A ladder of bounds on the lowest ¹A₁g, ³A₁g and ³T₁u levels of LiH₆⁷⁺ (centred octahedron, R = 3 bohr)

Two electrons move in the continuum around fixed nuclei: H(1) and H(2) are the poles of a regular octahedron and H(3), H(4), H(5) and H(6) go round its equator, all at a distance R from Li at its centre, where R = 3. In atomic units Ĥ = h₁ + h₂ + 1/r₁₂, with h = −∇²/2 − 3/r_Li − 1/r_H(1) − 1/r_H(2) − 1/r_H(3) − 1/r_H(4) − 1/r_H(5) − 1/r_H(6). Energies omit the nuclear repulsion, 6·3/3 + 12·1/4.243 + 3·1/6 ≈ 9.328. The point group is Oh, with Li at (0, 0, 0) and H(1) at (0, 3.00, 0) and the others placed by symmetry. In each of the sectors ¹A₁g (totally symmetric), ³A₁g and ³T₁u (transforming like z), the levels are E₀ ≤ E₁ ≤ …, with each multiplet counted once. Enclose E₀.

Bounds are rounded outwards (lower ones and ρ down, upper ones up). Percentage gaps come from the printed numbers.

The simplest bound unites the centres. With the hydrogen-like g_A = −∇²/2 − 9/r_A, h = (1/3)g_Li + (1/9)g_H(1) + (1/9)g_H(2) + (1/9)g_H(3) + (1/9)g_H(4) + (1/9)g_H(5) + (1/9)g_H(6), so dropping the repulsion and filling each g's shells gives at least −81 for singlets (1s²) and −50.625 for triplets (1s 2s). The states of h below −2.15 are counted by the eigenvalues above 1 of its Birman–Schwinger kernel. Expanding that in 1428 Sturmians, with a bound on the rest, shows that eigenvalue number 15 is at most 0.951, so there are only 14: 3×a₁g + 2×t₁u + eg + t₂g. Gaussian orbitals |i⟩ approximate those, and 2×t₁u + 2×a₁g + eg more, marked °, allow for correlation. Bounds on their residuals prove h ≥ Σ eᵢ|i⟩⟨i| − 2.15(1 − P), where P projects on all 24. These are the main ones used below, with their radius about the centre of charge, their mean inverse distance from each kind of centre (which shows where they sit) and their e:

orbital | √⟨r²⟩ | ⟨1/r_Li⟩ | ⟨1/r_H(1)⟩ | e
1a₁g | 0.577 | 3.00 | 0.33 | −6.501
2a₁g | 2.11 | 0.75 | 0.34 | −3.134
1t₁u | 1.82 | 0.75 | 0.34 | −3.133
2t₁u | 2.9 | 0.50 | 0.38 | −2.389
3a₁g | 3.1 | 0.58 | 0.36 | −2.260
3t₁u° | 2.7 | 0.61 | 0.46 | −1.805
4a₁g° | 3.2 | 0.36 | 0.50 | −1.527
4t₁u° | 2.6 | 1.02 | 0.36 | −1.115
5a₁g° | 2.0 | 2.63 | 0.32 | −0.759

¹A₁g has 5·6/2 (a₁g⊗a₁g) + 4·5/2 (t₁u⊗t₁u) + 2·3/2 (eg⊗eg) + 1·2/2 (t₂g⊗t₂g) = 29 configurations. ³A₁g has 5·4/2 (a₁g⊗a₁g) + 4·3/2 (t₁u⊗t₁u) + 2·1/2 (eg⊗eg) = 17 configurations. ³T₁u has 5·4 (a₁g⊗t₁u) + 4·2 (t₁u⊗eg) + 4·1 (t₁u⊗t₂g) = 32 configurations. Without repulsion a configuration has its bare energy, the sum of its e. A state with an electron outside P is only known to lie above −6.501 − 2.15 = −8.651, a ceiling on every bound from these orbitals. Bazley's projection restores part of the repulsion: by Cauchy–Schwarz, 1/r₁₂ is at least the operator that is (Q r₁₂ Q)⁻¹ on a set Q of configurations and 0 elsewhere, so that replacement lowers every level.

Alone in Q, a configuration is lifted by 1/⟨r₁₂⟩, which is less than its true ⟨1/r₁₂⟩, while the others stay at their bare energies. The lowest few are:

sector | configuration | bare | ⟨r₁₂⟩ | bare + 1/⟨r₁₂⟩ | ⟨1/r₁₂⟩
¹A₁g | (1a₁g)² | −6.501 − 6.501 = −13.002 | 0.7291 | −11.63 | 1.88
¹A₁g | 1a₁g 2a₁g | −6.501 − 3.134 = −9.635 | 2.025 | −9.14 | 0.698
¹A₁g | 1a₁g 3a₁g | −6.501 − 2.260 = −8.761 | 2.899 | −8.42 | 0.530
¹A₁g | 1a₁g 4a₁g° | −6.501 − 1.527 = −8.028 | 3.151 | −7.71 | 0.349
³A₁g | 1a₁g 2a₁g | −6.501 − 3.134 = −9.635 | 2.056 | −9.15 | 0.567
³A₁g | 1a₁g 3a₁g | −6.501 − 2.260 = −8.761 | 2.916 | −8.42 | 0.440
³A₁g | 1a₁g 4a₁g° | −6.501 − 1.527 = −8.028 | 3.152 | −7.71 | 0.341
³A₁g | 1a₁g 5a₁g° | −6.501 − 0.759 = −7.260 | 1.602 | −6.64 | 1.03
³T₁u | 1a₁g 1t₁u | −6.501 − 3.133 = −9.634 | 1.794 | −9.08 | 0.674
³T₁u | 1a₁g 2t₁u | −6.501 − 2.389 = −8.890 | 2.817 | −8.54 | 0.456
³T₁u | 1a₁g 3t₁u° | −6.501 − 1.805 = −8.306 | 2.595 | −7.92 | 0.513
³T₁u | 1a₁g 4t₁u° | −6.501 − 1.115 = −7.616 | 2.286 | −7.18 | 0.749

With Q made of all configurations of the lowest orbitals (29 s in all), each sector's first two levels are bounded as follows:

orbitals | size of Q in ¹A₁g | E₀ ≥ | E₁ ≥ | size of Q in ³A₁g | E₀ ≥ | E₁ ≥ | size of Q in ³T₁u | E₀ ≥ | E₁ ≥
1 | 1 | −11.631 | −9.635 | 0 | −9.635 | −8.761 | 0 | −9.634 | −8.890
2 | 3 | −11.596 | −9.116 | 1 | −9.149 | −8.761 | 0 | −9.634 | −8.890
5 | 4 | −11.593 | −9.111 | 1 | −9.149 | −8.761 | 2 | −9.074 | −8.890
7 | 5 | −11.593 | −9.111 | 1 | −9.149 | −8.761 | 3 | −9.073 | −8.890
14 | 11 | −11.565 | −9.084 | 4 | −9.130 | ceiling | 10 | −9.057 | ceiling
18 | 18 | −11.559 | −9.083 | 9 | −9.127 | ceiling | 18 | −9.051 | ceiling
24 | 29 | −11.437 | −9.050 | 17 | −9.112 | ceiling | 32 | −9.040 | ceiling

For a normalized ψ of K symmetrized correlated Gaussians, λ = ⟨Ĥ⟩ is an upper bound and r = (Ĥ − λ)ψ is the residual. If λ < ρ ≤ E₁, then (Ĥ − E₀)(Ĥ − ρ) ≥ 0, which gives Temple's E₀ ≥ λ − ‖r‖²/(ρ − λ). Even with half its kinetic energy, h is certified to stay above −15. So with T the electrons' kinetic energy and any s > 0, Ĥ + c ≥ (T + s)/2 for c = 30 + s/2. Dividing the product by Ĥ + c discounts the residual's short wavelengths, and gives the weighted bound E₀ ≥ λ − μ(ρ + c)/(ρ − λ) for a certified μ ≥ 2⟨r|(T + s)⁻¹|r⟩. Both norms are rounded up far enough to cover the rounding of λ.

¹A₁g has ρ = −9.05, s = 10 and c = 35:

K | λ | ‖r‖² | μ | Temple's bound | weighted bound | seconds
1 | −10.507 | 40.4 | 1.17 | −38.3 | −31.346 | 0.4
2 | −11.088 | 35.9 | 0.360 | −28.8 | −15.672 | 0.7
4 | −11.234 | 23.0 | 0.0965 | −21.8 | −12.381 | 1.8
8 | −11.274 | 12.6 | 0.0135 | −16.94 | −11.432 | 5.1
16 | −11.2795 | 4.15 | 0.00104 | −13.15 | −11.2917 | 16
32 | −11.279964 | 1.39 | 5.41×10⁻⁵ | −11.904 | −11.280594 | 60

In the last row ρ − λ = 2.229964, so the weighted bound subtracts 5.41×10⁻⁵·25.95/2.229964 ≤ 0.000630.

³A₁g has ρ = −8.651, s = 10 and c = 35:

K | λ | ‖r‖² | μ | Temple's bound | weighted bound | seconds
1 | −8.418 | 25.9 | 0.937 | no bound | no bound | 0.4
2 | −8.963 | 24.6 | 0.258 | −87.9 | −30.752 | 0.8
4 | −9.077 | 11.4 | 0.0280 | −35.9 | −10.809 | 1.9
8 | −9.098 | 7.41 | 0.0106 | −25.7 | −9.723 | 5.1
16 | −9.1047 | 3.70 | 0.00270 | −17.26 | −9.2616 | 16
32 | −9.1058 | 1.83 | 0.000202 | −13.13 | −9.1176 | 60

In the last row ρ − λ = 0.4548, so the weighted bound subtracts 0.000202·26.349/0.4548 ≤ 0.0118.

³T₁u has ρ = −8.651, s = 10 and c = 35:

K | λ | ‖r‖² | μ | Temple's bound | weighted bound | seconds
1 | −8.287 | 23.0 | 0.905 | no bound | no bound | 0.2
2 | −8.836 | 23.0 | 0.272 | −133.2 | −47.577 | 0.4
4 | −8.964 | 16.4 | 0.0822 | −61.4 | −15.884 | 0.9
8 | −9.012 | 10.4 | 0.0261 | −37.9 | −10.918 | 2.3
16 | −9.025 | 5.73 | 0.00539 | −24.4 | −9.405 | 5.8
32 | −9.0282 | 1.88 | 0.000527 | −14.02 | −9.0651 | 22
64 | −9.02847 | 0.690 | 4.53×10⁻⁵ | −10.86 | −9.03164 | 82

In the last row ρ − λ = 0.37747, so the weighted bound subtracts 4.53×10⁻⁵·26.349/0.37747 ≤ 0.00317.

Here are the lower bounds together. In brackets is each one's gap to the best upper bound, relative to the ionization energy (the ion's ground energy, from a separate trial function, less this level's upper bound: −6.500 + 11.279 = 4.779 for ¹A₁g, −6.500 + 9.105 = 2.605 for ³A₁g, −6.500 + 9.028 = 2.528 for ³T₁u).

method | ¹A₁g | ³A₁g | ³T₁u
united centres | −81 (1459%) | −50.625 (1594%) | −50.625 (1645%)
bare | −13.002 (36%) | −9.635 (20%) | −9.634 (24%)
Bazley, one configuration | −11.631 (7.3%) | −9.149 (1.7%) | −9.077 (1.9%)
Bazley, 24 orbitals | −11.437 (3.3%) | −9.112 (0.24%) | −9.040 (0.46%)
Temple | −11.904 (13%) | −13.13 (154%) | −10.86 (72%)
weighted | −11.280594 (0.013%) | −9.1176 (0.45%) | −9.03164 (0.13%)
E₀ ∈ | [−11.280594, −11.279964] | [−9.112, −9.1058] | [−9.03164, −9.02847]

³A₁g − ¹A₁g is in [2.167964, 2.174794], and the first row whose bound on ³A₁g proves that order is "bare". ³T₁u − ¹A₁g is in [2.248324, 2.252124], and the first row whose bound on ³T₁u proves that order is "bare". Adding at least 9.328 for the centres puts ¹A₁g above −1.953, at least 5.269 above separated ground-state Li⁺ + H⁺ + H⁺ + H⁺ + H⁺ + H⁺ + H⁺ (at most −(3 − 5/16)² ≤ −7.222, by a screened 1s² trial function). Adding at least 9.328 for the centres puts ³A₁g above 0.216, at least 5.216 above separated ground-state Li²⁺ + H + H⁺ + H⁺ + H⁺ + H⁺ + H⁺ (−9/2 − 1/2 = −5). The lowest triplet is ³A₁g, as the same methods give ³T₁u ≥ −9.03164, ³Eg ≥ −8.741 and at least −8.651 in every other sector. The last trial functions have these means, which are not bounds (Σ runs over the electrons, and equivalent centres are averaged):

state | kinetic energy | r₁₂ | 1/r₁₂ | Σ1/r_Li | Σ1/r_H(1)
¹A₁g | 7.279 | 0.862 | 1.568 | 5.376 | 0.667
³A₁g | 5.300 | 2.34 | 0.490 | 3.601 | 0.682
³T₁u | 5.180 | 2.22 | 0.536 | 3.550 | 0.682